A one-dimensional cluster A₂BC with contact forces

The real line holds two bosons A of mass 3, one particle B of mass 1 and one particle C of mass 1. H = Σpᵢ²/2mᵢ + Σgᵢⱼδ(xᵢ − xⱼ) over six pairs (ħ = 1), where g(AA) = −1, g(AB) = −3, g(AC) = 0 and g(BC) = −1. Is A₂BC stable, and where is the bottom E of its spectrum?

Decimal bounds, including those on the margin of stability, are rounded outwards (lower ones down, upper ones up). Percentages come from the printed bounds.

A pair of reduced mass μ has the cusp exp(−κ|x|), with κ = −μg: κ(AA) = 1 × 3/2 = 3/2, κ(AB) = 3 × 3/4 = 9/4, κ(AC) = 0 × 3/4 = 0 and κ(BC) = 1 × 1/2 = 1/2. So A₂ is bound at −½ × 3/2 × 1 = −3/4, AB is bound at −½ × 9/4 × 3 = −27/8 and BC is bound at −½ × 1/2 × 1 = −1/4.

Hall–Post: the internal kinetic energy is the sum of the pairs' relative ones with weights (mᵢ + mⱼ)/8, and each weight divides that pair's energy. That gives E ≥ −(3/4)/(3/4) − 2 × (27/8)/(1/2) − (1/4)/(1/4) = −31/2 = −15.5000.

Barta: E is at least the least Hψ/ψ of any positive ψ. The product ψ of the six cusps cancels every δ, and decays in each gap at the rate a = Σκ of the pairs spanning it. With vᵢ = −∂ᵢ ln ψ/mᵢ, the six orderings up to reflection have
ordering | a | v | Hψ/ψ = −Σ½mv² | probability
AABC | 15/4, 9/2, 1/2 | −5/4, −1/4, 4, 1/2 | −75/32 − 3/32 − 8 − 1/8 = −169/16 | 5/16
AACB | 15/4, 9/2, 5 | −5/4, −1/4, −1/2, 5 | −75/32 − 3/32 − 1/8 − 25/2 = −241/16 | 1/32
ABAC | 15/4, 17/4, 1/2 | −5/4, −1/2, 5/4, 1/2 | −75/32 − 1/8 − 75/32 − 1/8 = −79/16 | 45/136
ABCA | 15/4, 17/4, 15/4 | −5/4, −1/2, 1/2, 5/4 | −75/32 − 1/8 − 1/8 − 75/32 = −79/16 | 3/68
ACAB | 15/4, 17/4, 5 | −5/4, −1/2, −1/4, 5 | −75/32 − 1/8 − 3/32 − 25/2 = −241/16 | 9/272
BAAC | 5, 17/4, 1/2 | −5, 1/4, 5/4, 1/2 | −25/2 − 3/32 − 75/32 − 1/8 = −241/16 | 135/544
The least value, in AACB, ACAB and BAAC, proves E ≥ −241/16 = −15.0625. The probabilities go as 1/Πa, and averaging gives E ≤ −631/64 ≤ −9.8593.

The v need not be a gradient. Squaring ∂ᵢ + mᵢvᵢ proves E ≥ −max Σ½mv² whenever the separation speeds of two neighbours, before and after their exchange, add up to at least −2g: 2 for AA, 6 for AB, 0 for AC and 2 for BC. The optimum rounds to this, with v reversed and negated in mirror images.
ordering | v | Σ½mv²
AABC | −1.3, −0.3, 3.83, 1.01 | 10.5145
AACB | −1.07, −0.07, −0.69, 4.13 | 10.4912
ABAC | −1.95, −0.17, 1.7, 0.91 | 10.46725
ABCA | −1.96, −0.09, 0.91, 1.7 | 10.5155
ACAB | −1.12, −0.65, −0.03, 4.1 | 10.4992
BAAC | −4.13, 0.09, 1.09, 0.62 | 10.51495
In BAAC, for instance, BA has 4.22 + 1.78 = 6 with ABAC, AA has 2 × 1 = 2 and AC has −0.47 + 0.47 = 0 with BACA. Hence E ≥ −10.5155.

For an upper bound, let the rate in a gap depend freely on the two groups that it separates: a = 4.5 for A–ABC, 4.4 for B–A₂C, 0.76 for C–A₂B, 4.6 for A₂–BC and 4.7 for AB–AC.
ordering | probability | v | Σ½mv² | contacts Σga
AABC | 0.2868 | −1.5, −1/30, 3.84, 0.76 | 11.04 | −4.5 − 13.8 − 0.76 = −19.06
AACB | 0.0495 | −1.5, −1/30, 0.2, 4.4 | 13.08 | −4.5 − 4.4 = −8.9
ABAC | 0.2807 | −1.5, −0.2, 197/150, 0.76 | 6.271 | −13.5 − 14.1 = −27.6
ABCA | 0.0474 | −1.5, −0.2, 0.2, 1.5 | 6.790 | −13.5 − 4.7 = −18.2
ACAB | 0.0485 | −1.5, −0.2, 0.1, 4.4 | 13.09 | −13.2
BAAC | 0.2871 | −4.4, −0.1, 197/150, 0.76 | 12.57 | −13.2 − 4.7 = −17.9
The unrounded entries give E ≤ −10.1567, and sums of 3, 8 and 24 such functions, with identical particles told apart and then symmetrized, give −10.1994, −10.2365 and −10.2568 (1.1 s).

Against E ≤ −10.2568, relative gaps are 51% for Hall–Post, 47% for Barta and 2.4% for the unrounded v, whose bound is −10.5015 (9 ms). Uncertified, the optimum's multipliers (and the trial state) give probability 0.322 (0.298) to BAAC, 0.283 (0.286) to AABC and 0.227 (0.266) to ABAC, the trial state's three likeliest orderings, while ⟨δ⟩ is 2.57 (2.78) for AA, 2.94 (2.84) for AB, 0.64 (0.66) for AC and 0.81 (0.71) for BC.

The same bound on the fragments gives thresholds of at least −10.0834 for C + A₂B, at least −3.7533 for A + ABC, −27/8 for AB + AC, −1 for A₂ + BC and at least −0.7501 for B + A₂C. So A₂BC is stable, by at least 0.1734, or about 1.7% of |E|.